Bounds from concavity in the Hubbard model on the orthogonal-dimer chain at n = 1

Spin-½ electrons move on an infinite one-dimensional lattice with sites A, B, C and D in each cell. Each cell's bonds, with the far end's cell offset in brackets, are of three types:
  α (sides): A–B, A–C, B–D, C–D, with t = 1
  β (dimers): B–C, with t = 2
  γ (dimers): D–A(1), with t = 2
Each site has three bonds.

  H = −Σ_bonds t T_ij + Σ_sites U d_i,

with T_ij = Σ_σ (c†_iσ c_jσ + h.c.), n_i = n_i↑ + n_i↓ and d_i = n_i↑ n_i↓. Here U = 12. There is n = 1 electron per site, and e is the ground-state energy per site. Let x = 2 be the hopping on the β and γ bonds. What do energy bounds at other values of x prove about w = ⟨∂H/∂x⟩ per site, in any ground state at x = 2?

Bounds on e and w are rounded outwards (lower ones down, upper ones up). Gaps come from the printed numbers.

Here w = −0.25⟨T_ij on β bonds⟩ − 0.25⟨T_ij on γ bonds⟩, averaged over equivalent terms. The ground state at x = 2 is a trial state at any other x, so e(x) ≤ e(2) + (x − 2)w. A lower bound at a larger x therefore limits w from below, and one at a smaller x from above.

Lower bounds come from Anderson's argument. In a symmetry-averaged state equivalent terms have equal means, so one cell of H − μ Σ n_i has the same mean as any cluster operator h with the same total coefficient for each type of term. That mean is at least the lowest level of h over all particle numbers. The equivalent sites are A ~ D and B ~ C. The coefficients are optimized on the sites B0 C0 D0 A1, and then on A0 B0 C0 D0 A1 B1 C1 D1, there with T_ij and S_i·S_j allowed on further pairs (S_i the spin at i), in 3 s a point. Sites are named by position, so B1 is site B of cell 1. Upper bounds are from matrix-product states of bond dimension up to 56. The gap between the two is given relative to the energy that the upper bound gains over uncorrelated sites, filled at random so as to minimize just the on-site terms. These have energy 0.

At x = 2, with sites numbered from 1 as listed, the coefficients on four sites, at μ = 5.38, round to
  h = −4(T_13 + T_23)/2 − 2 T_12 − 2 T_34 + 23.31 d_3 + 0.69 d_4 + 24(d_1 + d_2)/2 − 11.54 n_3 + 0.78 n_4 − 10.76(n_1 + n_2)/2.
With 0, 1, 2, … electrons the lowest levels are about 0.00, −13.20, −21.47, −24.41, −24.499, −22.09, −16.72, −8.10, 4.96. The proved minimum gives e ≥ [−24.4995 + 5.38 × 4]/4 ≥ −0.7449.

At x = 4, the coefficients on four sites, at μ = 2.82, round to
  h = −4(T_13 + T_23)/2 − 4 T_12 − 4 T_34 + 20.33 d_3 + 3.67 d_4 + 24(d_1 + d_2)/2 − 7.4 n_3 + 1.76 n_4 − 5.64(n_1 + n_2)/2.
The levels are about 0.00, −10.73, −18.20, −19.78, −19.845, −11.98, −3.07, 10.11, 25.44. The proved minimum gives e ≥ [−19.8448 + 2.82 × 4]/4 = −2.1412.

The table's other lower bounds, including all those on 8 sites, come from separate certificates that are not shown. Unless stated otherwise, what follows uses the better lower bound in each row.
x | lower bound, 4 sites | lower bound, 8 sites | upper bound | gap
0 | −0.3212 | −0.2348 | – | –
0.5 | −0.3297 | −0.2424 | – | –
1 | −0.3587 | −0.2687 | −0.2648 | 1.5%
1.5 | −0.4852 | −0.4382 | – | –
2 | −0.7449 | −0.6897 | −0.6890 | 0.10%
3 | −1.3879 | −1.3244 | – | –
4 | −2.1412 | −2.0767 | −2.0758 | 0.043%
6 | −3.8309 | −3.7725 | – | –
8 | −5.6477 | −5.5974 | – | –

The chords from x = 2 are:
  to 0: w ≤ (−0.6890 + 0.2348)/2 ≤ −0.227
  to 0.5: w ≤ (−0.6890 + 0.2424)/1.5 ≤ −0.297
  to 1: w ≤ (−0.6890 + 0.2687) ≤ −0.420
  to 1.5: w ≤ (−0.6890 + 0.4382)/0.5 ≤ −0.501
  to 3: w ≥ (−1.3244 + 0.6890) ≥ −0.636
  to 4: w ≥ (−2.0767 + 0.6890)/2 ≥ −0.694
  to 6: w ≥ (−3.7725 + 0.6890)/4 ≥ −0.771
  to 8: w ≥ (−5.5974 + 0.6890)/6 ≥ −0.819
So −0.636 ≤ w ≤ −0.501, from x = 3 and 1.5. The trial state has −0.554 (uncertified). With four sites the range is −0.699 to −0.407.

At x = 1 the best chords go to 1.5 and 0.5: w ≥ (−0.4382 + 0.2648)/0.5 ≥ −0.347 and w ≤ (−0.2648 + 0.2424)/0.5 ≤ −0.044, against −0.077 in the trial state.
At x = 4 the best chords go to 6 and 3: w ≥ (−3.7725 + 2.0758)/2 ≥ −0.849 and w ≤ (−2.0758 + 1.3244) ≤ −0.751, against −0.794 in the trial state.
Thus w falls by at least 0.404 from x = 1 to 4. Concavity also fills in the table: e(2.5) is at least the average of −0.6897 and −1.3244, so at least −1.0071, and at most −0.6890 + 0.5 × (−0.501) ≤ −0.9395.